Blume–Emery–Griffiths model on the lattice of corner-sharing octahedra, with J₁, J₂′, K₁ and D

The infinite lattice of corner-sharing octahedra consists of the integer points (x, y, z) with exactly one odd coordinate, with metric R² = x² + y² + z². Each site has a spin S = 0 or ±1, and H = Σ J SᵢSⱼ + Σ K Sᵢ²Sⱼ² + Σ D Sᵢ², counting each pair once, with couplings labelled by symmetry class.

class | R² | example | pairs per site
1 | 2 | (1,0,0) to (0,1,0) | 4
2′ | 4 | (−1,0,0) to (1,0,0), ends share 4 class-1 neighbours | 1

Bound the ground-state energy per site, E₀, for (J₁, J₂′, K₁, D) = (3, −1, 2, 2), (−6, 3, 6, −1), (3, 1, −1, 2) and (3, 1, 2, 4).

With spatial averages Q = ⟨S²⟩, C = ⟨SᵢSⱼ⟩ and X = ⟨Sᵢ²Sⱼ²⟩, the energy per site is E = 4J₁C₁ + J₂′C₂′ + 4K₁X₁ + DQ. An inequality that holds in every state of a small cluster can be averaged over all the cluster's symmetry images. That makes it a linear constraint on these moments in any configuration, periodic or not. Below, a, b, c, … are the values on a cluster's sites, in order, and brackets give the classes of their pairs. Each step adds a constraint that the last optimum violates, and minimizes E again. The steps were picked from a wider search, with the final certificate known.

For (3, −1, 2, 2), E = 2Q + 12C₁ − C₂′ + 8X₁. Term by term, E ≥ −13 at the moments (Q, C₁, C₂′, X₁) = (0, −1, 1, 0).
On the pair a (−1,0,0), b (1,0,0) [in class 2′], the integer N = a−b has ⟨N⟩ = 0 and ⟨N²⟩ = 2Q − 2C₂′, so N(N−1) ≥ 0 gives L₁ = Q − C₂′ ≥ 0. It was −1 at the last optimum; now linear programming gives E ≥ −12 at (0, −1, 0, 0).
On (1,0,0), (0,1,0) [in class 1], ab + a²b² ≥ 0 in all 3² states, so L₂ = C₁ + X₁ ≥ 0. It was −1; now E ≥ −4 at (0, −1, 0, 1).
On the sites of L₂, a² + b² − 2a²b² ≥ 0 in all 3² states, so L₃ = Q − X₁ ≥ 0. It was −1; now E ≥ −3 at (1, −1, 1, 1).
On the equilateral triangle a (1,0,0), b (0,1,0), c (0,0,1) [all pairs in class 1], 2a² + 2b² + 2c² + 3ab + 3ac + 3bc − a²b² − a²c² − b²c² ≥ 0 in all 3³ states, so L₄ = 2Q + 3C₁ − X₁ ≥ 0. It was −2; now E ≥ −1 at (1, −1/2, 1, 1/2).
On the sites of L₂, −a² − b² + a²b² ≥ −1 in all 3² states, so L₅ = 1 − 2Q + X₁ ≥ 0. It was −1/2; now E ≥ −2/3 at (2/3, −1/3, 2/3, 1/3).
The certificate is E + 2/3 = L₁ + (17/2)L₂ + (7/6)L₄ + (2/3)L₅, in which no term is negative. From above, a search of periodic cells suggests S = −1 at (1,0,0); S = +1 at (0,1,0); otherwise S = 0, with periods (2,0,0), (0,2,0), (0,0,2) (3-site cell). Per cell SᵢSⱼ sums to −4 over 12 and 2 over 3 pairs, which matches the optimum, so E₀ = −2/3.
Relative to the ordering energy (a uniformly random configuration’s energy minus this one’s), 44/9 + 2/3 = 50/9, the gap went 222%, 204%, 60%, 42%, 6.0%, 0, and dropping one constraint reopens it to 6.0% (L₁), 51% (L₂), 42% (L₄) or 6.0% (L₅). For general couplings the multipliers are −J₂′ on L₁, (J₂′ + 8K₁ + D)/2 on L₂, (8J₁ − J₂′ − 8K₁ − D)/6 on L₄ and (4J₁ − 2J₂′ − 4K₁ − 2D)/3 on L₅. Varying J₂′ alone, the proof holds for −18 ≤ J₂′ ≤ 0. Below −18 the structure is beaten by S = −1 where x ≡ 1 mod 2; otherwise S = +1 (3-site cell), with moments (1, −1/3, 1, 1). Above 0 it is beaten by S = 0 everywhere, with moments (0, 0, 0, 0).

For (−6, 3, 6, −1), E = −Q − 24C₁ + 3C₂′ + 24X₁. With L₁ to L₅, E ≥ −55/2 at (1/2, 1, −1, 0).
On the sites of L₂, −ab + a²b² ≥ 0 in all 3² states, so L₆ = −C₁ + X₁ ≥ 0. It was −1; now E ≥ −4 at (1, 1, −1, 1).
On (−1,0,0), (1,0,0), (0,1,0) [ac, bc in class 1; ab in 2′], (2c−a−b)(2c−a−b−1) ≥ 0 gives L₇ = 3Q − 4C₁ + C₂′ ≥ 0. It was −2; now E ≥ −18/5 at (3/5, 1/5, −1, 1/5).
On the sites of L₁, a² + b² + 2ab ≥ 0 in all 3² states, so L₈ = Q + C₂′ ≥ 0. It was −2/5; now E ≥ −8/3 at (2/3, 1/3, −2/3, 1/3).
On the sites of L₇, a² + b² + 2ab − ac − bc ≥ 0 in all 3³ states, so L₉ = Q − C₁ + C₂′ ≥ 0. It was −1/3; now E ≥ −2 at (1/2, 0, −1/2, 0).
On the sites of L₄, −a² − b² − c² + a²b² + a²c² + b²c² ≥ −1 in all 3³ states, so L₁₀ = 1 − 3Q + 3X₁ ≥ 0. It was −1/2; now E ≥ −5/3 at (2/3, 1/3, −1/3, 1/3).
On the square a (0,−1,0), b (−1,0,0), c (1,0,0), d (0,1,0) [ab, ac, bd, cd in 1; ad, bc in 2′], N = b+c−a−d has ⟨N⟩ = 0 and ⟨N²⟩ = 4Q − 8C₁ + 4C₂′, so N(N−1) ≥ 0 gives L₁₁ = Q − 2C₁ + C₂′ ≥ 0. It was −1/3; now E ≥ −4/3 at (1/3, 0, −1/3, 0).
The certificate is E + 4/3 = L₂ + 19L₆ + (4/3)L₁₀ + 3L₁₁. Take S = −1 at (0,1,0); S = +1 at (0,1,2); otherwise S = 0, with periods (2,2,0), (2,0,2), (0,2,2) (6-site cell). Per cell SᵢSⱼ sums to 0 over 24 and −2 over 6 pairs, which matches the optimum, so E₀ = −4/3.
Relative to the ordering energy, 10 + 4/3 = 34/3, the gap went 231%, 24%, 20%, 12%, 5.9%, 2.9%, 0, and dropping one constraint reopens it to 53% (L₆), 5.9% (L₁₀) or 2.9% (L₁₁). Dropping just L₂ costs nothing. As C₂′ = −1/3 + (1/2)L₂ − (3/2)L₆ + (1/3)L₁₀ + L₁₁, any configuration within ε of E₀ has −1/3 − (3/38)ε ≤ C₂′ ≤ −1/3 + (1/2)ε.

For (3, 1, −1, 2), E = 2Q + 12C₁ + C₂′ − 4X₁. With L₁ to L₁₁, E ≥ −7 at (1, −1/3, −1, 1).
On the sites of L₇, a² + b² + 2c² + 2ab + 2ac + 2bc − a²c² − b²c² ≥ 0 in all 3³ states, so L₁₂ = 2Q + 2C₁ + C₂′ − X₁ ≥ 0. It was −2/3; now E ≥ −19/3 at (1, −1/3, −1/3, 1).
On a (0,−1,0), b (−1,0,0), c (1,0,0), d (0,1,0), e (0,0,1), add these lines, whose means follow the arrows:
  2(a² + b² + c² + d²) → 8Q
  2(ab + ac + ae + bd + be + cd + ce + de) → 16C₁
  2(ad + bc) → 4C₂′
  −(a²b² + a²c² + b²d² + c²d²) → −4X₁
Over 3⁵ states the least sum is 0, so L₁₃ = 2Q + 4C₁ + C₂′ − X₁ ≥ 0. It was −2/3; now E ≥ −17/3 at (1, −1/3, 1/3, 1).
The certificate is E + 17/3 = (8/3)L₄ + L₁₃ + (16/3)(1 − Q) + (1/3)(1 − X₁). Take S = −1 at (0,1,0), (0,0,1), (0,1,2); otherwise S = +1, with periods (2,2,0), (2,0,2), (0,2,2) (6-site cell). Per cell SᵢSⱼ sums to −8 over 24 and 2 over 6 pairs, which matches the optimum, so E₀ = −17/3.
Relative to the ordering energy, −4/9 + 17/3 = 47/9, the gap went 26%, 13%, 0, and dropping one constraint reopens it to 26% (L₄) or 13% (L₁₃). For general couplings the multipliers are (4J₁ − 4J₂′)/3 on L₄, J₂′ on L₁₃, (8J₁ − 2J₂′ − 3D)/3 on (1 − Q) and (J₂′ − 4J₁ − 12K₁)/3 on (1 − X₁). Varying K₁ alone, the proof holds for K₁ ≤ −11/12.

For (3, 1, 2, 4), E = 4Q + 12C₁ + C₂′ + 8X₁. With L₁ to L₁₃, E ≥ 0 at (0, 0, 0, 0).
The certificate is E = (2/3)L₁ + (16/3)L₂ + (5/3)L₁₃ + (13/3)X₁. Take S = 0 everywhere. Per cell SᵢSⱼ sums to 0 over 12 and 0 over 3 pairs, which matches the optimum, so E₀ = 0.
Relative to the ordering energy, 56/9, dropping one constraint reopens the gap to 18% (L₂). Dropping just L₁ or L₁₃ costs nothing. As C₁ = L₂ − X₁, any configuration within ε of E₀ has −(3/13)ε ≤ C₁ ≤ (3/16)ε.

The searches whose results were kept took 0.4 s.